Rydberg blockade on an 8-site fragment of the face-centred cubic lattice, at detuning Δ = 3

Among 8 atoms, the blockaded pairs are 1–3, 1–4, 2–4, 2–5, 3–4, 4–5, 4–7, 5–6, 5–7, 5–8, 6–8. No such pair may be doubly excited. In units of half the Rabi frequency, H = −Σ σˣᵢ − Δk on the allowed configurations, where k counts excited atoms and Δ = 3. Bound the lowest energy E₀.

Bounds, including those on Hψ/ψ, ⟨k⟩ and the cliques' levels, are rounded outwards (lower ones down, upper ones up). Widths come from the printed bounds.

Keeping the blockade only inside the cliques {1,3,4}, {2}, {5,6,8}, {7} enlarges the space, which can only lower the energy. Each clique is then a superatom whose drive grows as √size, with lowest level −(3 + √(9 + 4×3))/2 > −3.792 and −(3 + √(9 + 4×1))/2 > −3.303, so E₀ ≥ −2×3.792 − 2×3.303 = −14.19.

Off-diagonal elements are ≤ 0, so E₀ ≥ min Hψ/ψ for any ψ > 0 (Barta). The N(k) configurations with k excitations leave at most F(k) atoms free to be excited. Take ψ = 1.78ᵏ. Then Hψ/ψ (last column) is lowest for an excited set that leaves the most free:
k | N | such a set | its free atoms | F | −k/1.78 − 3k − 1.78F ≥
0 | 1 | {} | {1…8} | 8 | −14.24
1 | 8 | {1} | {2,5,6,7,8} | 5 | −12.47
2 | 17 | {2,7} | {1,3,6,8} | 4 | −14.25
3 | 12 | {1,2,7} | {6,8} | 2 | −14.25
4 | 4 | {1,2,6,7} | {} | 0 | −14.25
So this ψ gives E₀ ≥ −14.25. From above, ψ = 2.8ᵏ weights the rows by N×7.84ᵏ ≈ 1, 62.7, 1045, 5783, 15,112. The unrounded weights give ⟨k⟩ ≥ 3.633, so E₀ ≤ −(3 + 2/2.8)⟨k⟩ ≤ −13.49.

Now let ψ be any function of k. Barta gives E₀ ≥ −14.24 if every ratio r(k) = ψ(k+1)/ψ(k) has F(k)r(k) ≤ 14.24 − 3k − k/r(k−1). Rounding each down:
  r(0) = 14.24/8 → 1.78
  r(1) = (14.24 − 3 − 1/1.78)/5 → 2.135
  r(2) = (14.24 − 6 − 2/2.135)/4 → 1.825
  r(3) = (14.24 − 9 − 3/1.825)/2 → 1.798
and finally 14.24 − 12 − 4/1.798 ≈ 0.015 ≥ 0. This is a tridiagonal eigenproblem with squared off-diagonals (k+1)F(k) = 8, 10, 12, 8. Rayleigh's upper bound replaces F(k) by its mean (k+1)N(k+1)/N(k), giving 8, 2²×17/8 ≈ 8.50, 3²×12/17 ≈ 6.35, 4²×4/12 ≈ 5.33.

Or each excited atom brings its own factor:
atoms | neighbours | factor | true occupation ≈
1, 3, 6, 8 | 1: {3,4} | 1.78 | 0.43
2, 7 | 2: {4,5} | 3.18 | 0.92
4, 5 | 4: {1,2,3,5,7} | 0.14 | <0.0001
Of the 42 configurations, none is worse than the first of these three:
  none excited, all free: −4×1.78 − 2×3.18 − 2×0.14 ≥ −13.760
  {1,2,6,7} excited, none free: −12 − 2/1.78 − 2/3.18 ≥ −13.753
  {1,2,7} excited, {6,8} free: −9 − 1/1.78 − 2/3.18 − 2×1.78 ≥ −13.751
So E₀ ≥ −13.760, against −14.25 with one factor.

Barta's and Rayleigh's bounds, each optimized separately, with parameters counted after symmetry and widths relative to the 1.728929 that driving provably gains below −12:
  ψ(k), from the two tridiagonal eigenvalues (4 parameters): [−14.2311, −13.5034], 42%
  a factor per excited atom (3 parameters): [−13.7529, −13.7289], 1.4%
  × a function of k (6 parameters): [−13.72962, −13.72892], 0.040%
  × a factor per free atom (7 parameters): [−13.72960, −13.72892], 0.039%
  × second-neighbour pair factors (10 parameters): [−13.728931, −13.728929], <0.001%
  eigenvector (all 42 configurations): [−13.728930, −13.728929]

Eigenvectors also give E₀ ≥ −12.8458 at Δ = 2.75 and −14.6247 at 3.25. By concavity in Δ, the ground state's ⟨k⟩ lies between 4(13.728929 − 12.8458) = 3.532516 and 4(14.6247 − 13.728929) = 3.583084. So a measurement finds one of the 4 maximum independent sets with probability ≥ ⟨k⟩ − 3 ≥ 0.532516 (numerically 0.63).